Proving Temple's hypothesis for ¹A₁, ³A₁ and ³E in BeH₃⁵⁺ (regular tetrahedron, R = 1.25 bohr)

Two electrons move in the continuum around fixed nuclei: Be, H(1), H(2) and H(3) form a regular tetrahedron of edge R, where R = 1.25. In atomic units Ĥ = h₁ + h₂ + 1/r₁₂, with h = −∇²/2 − 4/r_Be − 1/r_H(1) − 1/r_H(2) − 1/r_H(3). Energies omit the nuclear repulsion, 3·1/1.25 + 3·4/1.25 = 12. The point group is C3v, with Be at (0, 0, 0.44), H(1) at (0.72, 0, −0.58), H(2) at (−0.36, 0.63, −0.58) and H(3) at (−0.36, −0.63, −0.58). In each of the sectors ¹A₁ (totally symmetric), ³A₁ and ³E (transforming like x), the levels are E₀ ≤ E₁ ≤ …, with each multiplet counted once. How much repulsion must a bound on E₁ keep for Temple's inequality to bound E₀?

Bounds are rounded outwards (lower ones and ρ down, upper ones up). Gaps and widths come from the printed numbers, and the gaps are rounded up.

For a normalized ψ of K symmetrized correlated Gaussians, λ = ⟨Ĥ⟩ is an upper bound and r = (Ĥ − λ)ψ is the residual. If λ < ρ ≤ E₁, then (Ĥ − E₀)(Ĥ − ρ) ≥ 0, which gives Temple's E₀ ≥ λ − ‖r‖²/(ρ − λ). Even with half its kinetic energy, h is certified to stay above −19.8. So with T the electrons' kinetic energy and any s > 0, Ĥ + c ≥ (T + s)/2 for c = 39.6 + s/2. Dividing the product by Ĥ + c discounts the residual's short wavelengths, and gives the weighted bound E₀ ≥ λ − μ(ρ + c)/(ρ − λ) for a certified μ ≥ 2⟨r|(T + s)⁻¹|r⟩. Both norms are rounded up far enough to cover the rounding of λ.

The states of h below −1.78 are counted by the eigenvalues above 1 of its Birman–Schwinger kernel. Expanding that in 1540 Sturmians, with a bound on the rest, shows that eigenvalue number 15 is at most 0.958, so there are only 14: 6×a₁ + 4×e. Gaussian orbitals |i⟩ approximate those, and 2×e + 3×a₁ more, marked °, allow for correlation. Bounds on their residuals prove h ≥ Σ eᵢ|i⟩⟨i| − 1.78(1 − P), where P projects on all 21. These are the main ones used below, with their radius about the centre of charge, their mean inverse distance from each kind of centre (which shows where they sit) and their e:

orbital | √⟨r²⟩ | ⟨1/r_Be⟩ | ⟨1/r_H(1)⟩ | e
1a₁ | 0.598 | 3.98 | 0.82 | −10.424
2a₁ | 0.997 | 1.15 | 1.21 | −5.294
1e | 1.15 | 1.06 | 0.91 | −4.344
3a₁ | 1.54 | 1.12 | 0.57 | −3.591
2e | 1.6 | 0.80 | 0.79 | −2.803
4a₁ | 1.7 | 0.80 | 0.77 | −2.799
3e | 1.8 | 0.64 | 0.63 | −2.456
5a₁ | 2.1 | 0.63 | 0.59 | −2.419
4e | 2.4 | 0.56 | 0.49 | −2.152
6a₁ | 3.0 | 0.56 | 0.37 | −1.870
5e° | 1.5 | 1.13 | 1.06 | −1.214
7a₁° | 1.3 | 2.31 | 0.93 | −1.210
8a₁° | 1.8 | 1.05 | 0.98 | −0.946
6e° | 1.7 | 1.47 | 0.77 | −0.649
9a₁° | 1.6 | 3.08 | 0.65 | 0.021

Without repulsion a configuration has its bare energy, the sum of its e. A state with an electron outside P is only known to lie above −10.424 − 1.78 = −12.204, a ceiling on every bound from these orbitals. Bazley's projection restores part of the repulsion: by Cauchy–Schwarz, 1/r₁₂ is at least the operator that is (Q r₁₂ Q)⁻¹ on a set Q of configurations and 0 elsewhere, so that replacement lowers every level. A bound is set either by an eigenvalue of the matrix inside Q or by something left outside. Q starts from the lowest two configurations. Each later step adds the lowest one outside if that holds the bound down, and otherwise the one that gains most at that step. The first few give a certificate: with their bare energies D on a diagonal and a rounded matrix M ≥ Q r₁₂ Q, completing squares in D + M⁻¹ − x leaves as many negative ones as there are eigenvalues below x. That is done with the exact M⁻¹ and shown rounded, without terms under 0.0005, and rounding M and x can leave it a little below the table's row for the same configurations. The conclusions use each table's last row, and not these short certificates. Each table also shows how far below λ the two bounds on E₀ fall with that ρ, rounded up.

¹A₁ has 9·10/2 (a₁⊗a₁) + 6·7/2 (e⊗e) = 66 configurations. With K = 128 (39 s), λ = −18.5237153, ‖r‖² = 1.12, s = 10, c = 44.6 and μ = 3.44×10⁻⁶.

added to Q | its bare energy | ρ set by | ρ | ρ − λ | Temple gap | weighted gap
nothing |  | 1a₁ 2a₁ | −15.718 | 2.8057153 | 0.400 | 0.0000355
(1a₁)² | −10.424 − 10.424 = −20.848 | 1a₁ 2a₁ | −15.718 | 2.8057153 | 0.400 | 0.0000355
1a₁ 2a₁ | −10.424 − 5.294 = −15.718 | Q's matrix | −14.836 | 3.6877153 | 0.304 | 0.0000278
1a₁ 4a₁ | −10.424 − 2.799 = −13.223 | Q's matrix | −14.805 | 3.7187153 | 0.302 | 0.0000276
1a₁ 7a₁° | −10.424 − 1.210 = −11.634 | Q's matrix | −14.765 | 3.7587153 | 0.298 | 0.0000274
1a₁ 5a₁ | −10.424 − 2.419 = −12.843 | Q's matrix | −14.750 | 3.7737153 | 0.297 | 0.0000273
1a₁ 8a₁° | −10.424 − 0.946 = −11.370 | Q's matrix | −14.738 | 3.7857153 | 0.296 | 0.0000272
all 66 |  | Q's matrix | −14.698 | 3.8257153 | 0.293 | 0.0000269

Dropping the repulsion already gives ρ > λ. For the first three, with x = −14.806:

rows of M | rows of M⁻¹, to four decimals | diagonal of D + M⁻¹ − x
0.552  −0.127  −0.040 | 1.8682  0.2211  0.0784 | −4.1738
−0.127  1.176  −0.291 | 0.2211  0.9125  0.1547 | 0.0005
−0.040  −0.291  1.774 | 0.0784  0.1547  0.5908 | 2.1738

The quadratic form is about −4.174(v₁ − 0.053v₂ − 0.019v₃)² + 2.175(v₃ + 0.073v₂)² + 0.0006v₂². Outside Q nothing is below 1a₁ 3a₁ at −14.015, so E₁ ≥ −14.806, against the table's −14.805.

³A₁ has 9·8/2 (a₁⊗a₁) + 6·5/2 (e⊗e) = 51 configurations. With K = 128 (38 s), λ = −14.824073, ‖r‖² = 1.19, s = 10, c = 44.6 and μ = 1.28×10⁻⁵.

added to Q | its bare energy | ρ set by | ρ | ρ − λ | Temple gap | weighted gap
nothing |  | 1a₁ 3a₁ | −14.015 | 0.809073 | 1.48 | 0.000484
1a₁ 2a₁ | −10.424 − 5.294 = −15.718 | 1a₁ 3a₁ | −14.015 | 0.809073 | 1.48 | 0.000484
1a₁ 3a₁ | −10.424 − 3.591 = −14.015 | Q's matrix | −13.263 | 1.561073 | 0.763 | 0.000257
1a₁ 6a₁ | −10.424 − 1.870 = −12.294 | Q's matrix | −13.242 | 1.582073 | 0.753 | 0.000254
1a₁ 9a₁° | −10.424 + 0.021 = −10.403 | 1a₁ 4a₁ | −13.223 | 1.601073 | 0.744 | 0.000251
1a₁ 4a₁ | −10.424 − 2.799 = −13.223 | Q's matrix | −13.212 | 1.612073 | 0.739 | 0.000250
2a₁ 3a₁ | −5.294 − 3.591 = −8.885 | Q's matrix | −13.209 | 1.615073 | 0.737 | 0.000249
all 51 |  | Q's matrix | −13.186 | 1.638073 | 0.727 | 0.000246

Dropping the repulsion already gives ρ > λ. For the first three, with x = −13.243:

rows of M | rows of M⁻¹, to four decimals | diagonal of D + M⁻¹ − x
1.249  −0.083  −0.021 | 0.8044  0.0537  0.0140 | −1.6706
−0.083  1.338  −0.366 | 0.0537  0.7807  0.1096 | 0.0087
−0.021  −0.366  2.617 | 0.0140  0.1096  0.3976 | 1.3466

The quadratic form is about −1.671(v₁ − 0.032v₂ − 0.008v₃)² + 1.347(v₃ + 0.082v₂)² + 0.0014v₂². Outside Q nothing is below 1a₁ 4a₁ at −13.223, so E₁ ≥ −13.243, against the table's −13.242.

³E has 9·6 (a₁⊗e) + 6·5/2 (e⊗e) = 69 configurations. With K = 256 (120 s), λ = −13.854319, ‖r‖² = 0.835, s = 10, c = 44.6 and μ = 1.44×10⁻⁵.

added to Q | its bare energy | ρ set by | ρ | ρ − λ | Temple gap | weighted gap
nothing |  | 1a₁ 2e | −13.227 | 0.627319 | 1.34 | 0.000721
1a₁ 1e | −10.424 − 4.344 = −14.768 | 1a₁ 2e | −13.227 | 0.627319 | 1.34 | 0.000721
1a₁ 2e | −10.424 − 2.803 = −13.227 | 1a₁ 3e | −12.880 | 0.974319 | 0.858 | 0.000469
1a₁ 3e | −10.424 − 2.456 = −12.880 | Q's matrix | −12.585 | 1.269319 | 0.658 | 0.000364
1a₁ 5e° | −10.424 − 1.214 = −11.638 | 1a₁ 4e | −12.576 | 1.278319 | 0.654 | 0.000361
1a₁ 4e | −10.424 − 2.152 = −12.576 | Q's matrix | −12.551 | 1.303319 | 0.641 | 0.000355
1a₁ 6e° | −10.424 − 0.649 = −11.073 | Q's matrix | −12.548 | 1.306319 | 0.640 | 0.000354
all 69 |  | Q's matrix | −12.537 | 1.317319 | 0.634 | 0.000351

Dropping the repulsion already gives ρ > λ. For the first three, with x = −12.586:

rows of M | rows of M⁻¹, to four decimals | diagonal of D + M⁻¹ − x
1.229  −0.189  −0.050 | 0.8296  0.0976  0.0222 | −1.3524
−0.189  1.604  0.009 | 0.0976  0.6349  −0.0005 | −0.0061
−0.050  0.009  1.830 | 0.0222  −0.0005  0.5471 | 0.2531

The quadratic form is about −1.352(v₁ − 0.072v₂ − 0.016v₃)² + 0.253(v₃ + 0.005v₂)² + 0.0010v₂². Outside Q nothing is below 1a₁ 4e at −12.576, so E₁ ≥ −12.586, against the table's −12.585.

Below, E₀ is enclosed by λ and the smallest gap. Separate Ritz calculations bound E₁ from above. The width of E₀'s enclosure is given relative to the ionization energy (the ion's ground energy, from a separate trial function, less this level's upper bound: −10.423 + 18.523 = 8.100 for ¹A₁, −10.423 + 14.824 = 4.401 for ³A₁, −10.423 + 13.854 = 3.431 for ³E).

sector | leading configurations of E₀ → E₁ (uncertified) | E₀ | width | E₁ | E₁ − E₀
¹A₁ | (1a₁)² (98%) → 1a₁ 2a₁ (96%) | [−18.5237422, −18.5237153] | 0.00033% | [−14.698, −14.628] | [3.825, 3.896]
³A₁ | 1a₁ 2a₁ (99%) → 1a₁ 3a₁ (97%) | [−14.824319, −14.824073] | 0.0056% | [−13.186, −13.165] | [1.638, 1.660]
³E | 1a₁ 1e (98%) → 1a₁ 2e (98%) | [−13.854670, −13.854319] | 0.010% | [−12.537, −12.482] | [1.317, 1.373]

The second Ritz value of ψ's Gaussians, −14.599 in ¹A₁ and −13.148 in ³A₁, is above E₁ and would be a false ρ. The lowest triplet is ³A₁, as the same methods give ³E ≥ −13.854670 and at least −12.204 in every other sector.